Do the charges −1, −1.05 and 0.95 bind at masses 1, 1 and 4?

In the 3D continuum (ħ = 1), three particles with masses 1, 1 and 4 and charges −1, −1.05 and 0.95 have
H = p₁²/2 + p₂²/2 + p₃²/8 + 1.05/r₁₂ − 0.95/r₁₃ − 0.9975/r₂₃.
E is the bottom of the spectrum at zero total momentum, with no exchange symmetry imposed.

Final and intermediate bounds are rounded outwards (lower ones down, upper ones up), with their coefficients rounded in the safe direction, the masses around a fixed centre up and the limit on ε down. Percentages come from the printed numbers.

1. The threshold. The atom 13 has reduced mass 0.8 and energy −0.361 and the atom 23 has reduced mass 0.8 and energy −0.3980025, so binding means E < −0.3980025. Far away, particle 1 feels 1/(10r), so any binding has to come from short distances.

2. One exponential. Any state's mean energy bounds E from above. Put r₁₂ = x + y, r₁₃ = x + z, r₂₃ = y + z, with volume r₁₂r₁₃r₂₃ dx dy dz. For the weight exp(−αx − βy − γz), let Π = αβγ. In units of 1/Π³, the overlap (the integral of 1) is 2(α + β + γ)(αβ + αγ + βγ) − 4Π, and the integral of 1/r₁₂ is 2α²β² + (α + β + γ)Π. By parts, ψ = e^(−F) has ⟨p²⟩ = ⟨∇²F⟩/2. Between two exponentials with exponents a, b and a′, b′ at a particle, its p² gives (a + b)(a′ + b′) − (ab′ + a′b)(1 − cos θ), with θ the angle there, and the integral of 1 − cos θ₁ is 4α²(β + γ). Take ψ = exp(−r₁₃/2 − 13r₂₃/2).
ψ² has (α, β, γ) = (1, 13, 14), Π = 182 and overlap 2·28·209 − 4·182 = 10976. 1/r₁₂ gives 2·13² + 5096 = 5434, 1/r₁₃ gives 2·14² + 5096 = 5488 and 1/r₂₃ gives 2·182² + 5096 = 71344.
Then p₁² gives (1/2)·5488 = 2744, p₂² gives (13/2)·71344 = 463736 and p₃² gives (1/2)·5488 + (13/2)·71344 = 466480. The kinetic energy is (1/2)·2744 + (1/2)·463736 + (1/8)·466480 = 291550 and the net attraction is −1.05·5434 + 0.95·5488 + 0.9975·71344 = 70673.54.
Multiplying the exponents by λ gives ⟨H⟩ ≤ 26.5625λ² − 6.43891λ. At λ ≈ 0.1212, E ≤ −6.43891²/(4·26.5625) ≤ −0.39020. That is 2.0% above −0.3980025.

3. Two exponentials. Take ψ = φ + χ/2, with φ = exp(−r₁₃ − 14r₂₃) and χ = exp(r₁₂ − 11r₁₃ − 5r₂₃).
φ² has (α, β, γ) = (2, 28, 30), Π = 1680 and overlap 2·60·956 − 4·1680 = 108000. 1/r₁₂ gives 2·56² + 100800 = 107072, 1/r₁₃ gives 2·60² + 100800 = 108000 and 1/r₂₃ gives 2·840² + 100800 = 1512000.
Then p₁² gives 108000, p₂² gives 14·1512000 = 21168000 and p₃² gives 108000 + 14·1512000 = 21276000. The kinetic energy is (1/2)·108000 + (1/2)·21168000 + (1/8)·21276000 = 13297500 and the net attraction is −1.05·107072 + 0.95·108000 + 0.9975·1512000 = 1498394.4.
φχ has (α, β, γ) = (11, 18, 31), Π = 6138 and overlap 2·60·1097 − 4·6138 = 107088. 1/r₁₂ gives 2·198² + 368280 = 446688, 1/r₁₃ gives 2·341² + 368280 = 600842 and 1/r₂₃ gives 2·558² + 368280 = 991008. The three 1 − cos θ give 23716, 54432 and 111476.
Then p₁² gives 10·107088 + 23716 = 1094596, p₂² gives 56·107088 + 14·54432 = 6758976 and p₃² gives 240·107088 − 159·111476 = 7976436. The kinetic energy is (1/2)·1094596 + (1/2)·6758976 + (1/8)·7976436 = 9847681/2 and the net attraction is −1.05·446688 + 0.95·600842 + 0.9975·991008 = 1090307.98.
χ² has (α, β, γ) = (20, 8, 32), Π = 5120 and overlap 2·60·1056 − 4·5120 = 106240. 1/r₁₂ gives 2·160² + 307200 = 358400, 1/r₁₃ gives 2·640² + 307200 = 1126400 and 1/r₂₃ gives 2·256² + 307200 = 438272.
Then p₁² gives −358400 + 11·1126400 = 12032000, p₂² gives −358400 + 5·438272 = 1832960 and p₃² gives 11·1126400 + 5·438272 = 14581760. The kinetic energy is (1/2)·12032000 + (1/2)·1832960 + (1/8)·14581760 = 8755200 and the net attraction is −1.05·358400 + 0.95·1126400 + 0.9975·438272 = 1130936.32.
Relative to φ², the other two have the weights (280/1023)³ ≈ 0.02050441 and (1/4)·(21/64)³ ≈ 0.008831978. The sums are about 111134 for the norm, 13475800 for the kinetic energy and 1530740 for the attraction.
Multiplying the exponents by λ gives ⟨H⟩ ≤ 121.258λ² − 13.7738λ. At λ ≈ 0.05680, E ≤ −13.7738²/(4·121.258) ≤ −0.39114.

4. Bazley's lower bound. Since p₃² = (p₁ + p₂)² = −0.21p₁² + 21p₂²/121 + (100/121)(1.21p₁ + p₂)², the kinetic energy is at least that of masses 1.06 and 0.959 around a fixed centre. Without 1.05/r₁₂ the ground state is exp(−1.007r₁₃ − 0.9566025r₂₃), at −0.478325 − 0.477105496875 = −0.955430496875, and the next level is 0.35782912265625 higher. The bare ground state has ⟨r₁₂⟩ = 3/2.014 + 3/1.913205 − (3·1.007² + 7·1.007·0.9566025 + 3·0.9566025²)/(2·1.9636025³) ≤ 2.231, so by Cauchy–Schwarz 1.05/r₁₂ is at least 1.05/2.231 times its projector. That lifts this one state and leaves the next level where it is.
E ≥ −0.955430496875 + min(1.05/2.231, 0.35782912265625) ≥ −0.59761.

Result: −0.59761 ≤ E ≤ −0.3980025, the threshold itself. The trial states reach only −0.39114, so they fail to prove binding. Their failure doesn't prove its absence.

Second case. Three particles with masses 1, 1 and 4 and charges −1, −1 and 1 have
H = p₁²/2 + p₂²/2 + p₃²/8 + 1/r₁₂ − 1/r₁₃ − 1/r₂₃.

1. The threshold. The atom 13 has reduced mass 0.8 and energy −0.4, so binding means E < −0.4.

2. One exponential. Take ψ = exp(−r₁₃/2 − 6r₂₃).
ψ² has (α, β, γ) = (1, 12, 13), Π = 156 and overlap 2·26·181 − 4·156 = 8788. 1/r₁₂ gives 2·12² + 4056 = 4344, 1/r₁₃ gives 2·13² + 4056 = 4394 and 1/r₂₃ gives 2·156² + 4056 = 52728.
Then p₁² gives (1/2)·4394 = 2197, p₂² gives 6·52728 = 316368 and p₃² gives (1/2)·4394 + 6·52728 = 318565. The kinetic energy is (1/2)·2197 + (1/2)·316368 + (1/8)·318565 = 1592825/8 and the net attraction is −4344 + 4394 + 52728 = 52778.
Multiplying the exponents by λ gives ⟨H⟩ ≤ 22.6563λ² − 6.00568λ. At λ ≈ 0.1325, E ≤ −6.00568²/(4·22.6563) ≤ −0.39799. That is 0.50% above −0.4.

3. Two exponentials. Take ψ = φ + χ, with φ = exp(r₁₂ − 10r₁₃ − 4r₂₃) and χ = exp(r₁₂ − 4r₁₃ − 10r₂₃).
φ² has (α, β, γ) = (18, 6, 28), Π = 3024 and overlap 2·52·780 − 4·3024 = 69024. 1/r₁₂ gives 2·108² + 157248 = 180576, 1/r₁₃ gives 2·504² + 157248 = 665280 and 1/r₂₃ gives 2·168² + 157248 = 213696.
Then p₁² gives −180576 + 10·665280 = 6472224, p₂² gives −180576 + 4·213696 = 674208 and p₃² gives 10·665280 + 4·213696 = 7507584. The kinetic energy is (1/2)·6472224 + (1/2)·674208 + (1/8)·7507584 = 4511664 and the net attraction is −180576 + 665280 + 213696 = 698400.
φχ has (α, β, γ) = (12, 12, 28), Π = 4032 and overlap 2·52·816 − 4·4032 = 68736. 1/r₁₂ gives 2·144² + 209664 = 251136, 1/r₁₃ gives 2·336² + 209664 = 435456 and 1/r₂₃ gives 2·336² + 209664 = 435456. The three 1 − cos θ give 23040, 23040 and 75264.
Then p₁² gives 27·68736 + 14·23040 = 2178432, p₂² gives 27·68736 + 14·23040 = 2178432 and p₃² gives 196·68736 − 116·75264 = 4741632. The kinetic energy is (1/2)·2178432 + (1/2)·2178432 + (1/8)·4741632 = 2771136 and the net attraction is −251136 + 435456 + 435456 = 619776.
χ² mirrors φ², so φχ counts with the relative weight (3/4)³ = 27/64. The sums are about 98022 for the norm, 5680737 for the kinetic energy and 959868 for the attraction.
Multiplying the exponents by λ gives ⟨H⟩ ≤ 57.9537λ² − 9.79237λ. At λ ≈ 0.08448, E ≤ −9.79237²/(4·57.9537) ≤ −0.41365.

4. Bazley's lower bound. Dropping p₃²/8 leaves the masses 1 and 1 around a fixed centre. Without 1/r₁₂ the ground state is exp(−r₁₃ − r₂₃), at −1/2 − 1/2 = −1, and the next level is 3/8 higher. The bare ground state has ⟨r₁₂⟩ = 35/16, so by Cauchy–Schwarz 1/r₁₂ is at least 1/(35/16) times its projector.
E ≥ −1 + min(1/(35/16), 3/8) = −0.625.

Result: −0.625 ≤ E ≤ −0.41365. The system is bound by at least 0.41365 − 0.4 = 0.01365, or about 3.4% of the atom's binding energy, which step 2's state missed. A large basis gives −0.41867 (uncertified), so the proof finds about 73% of the binding.
Step 3's state has ⟨1/r₁₂⟩ ≤ 0.247, ⟨1/r₁₃⟩ ≈ 0.537 and ⟨1/r₂₃⟩ ≈ 0.537. So it stays below −0.4 while the coefficient of 1/r₁₂ is under 1 + 0.01365/0.247 ≥ 1.055. Its symmetry also makes ⟨H⟩ the same for the inverse masses 1 ± ε, whose threshold is −(1/2)/(5/4 − ε). Since 5/4 − (1/2)/0.41365 > 0.041, those bind for all ε ≤ 0.041.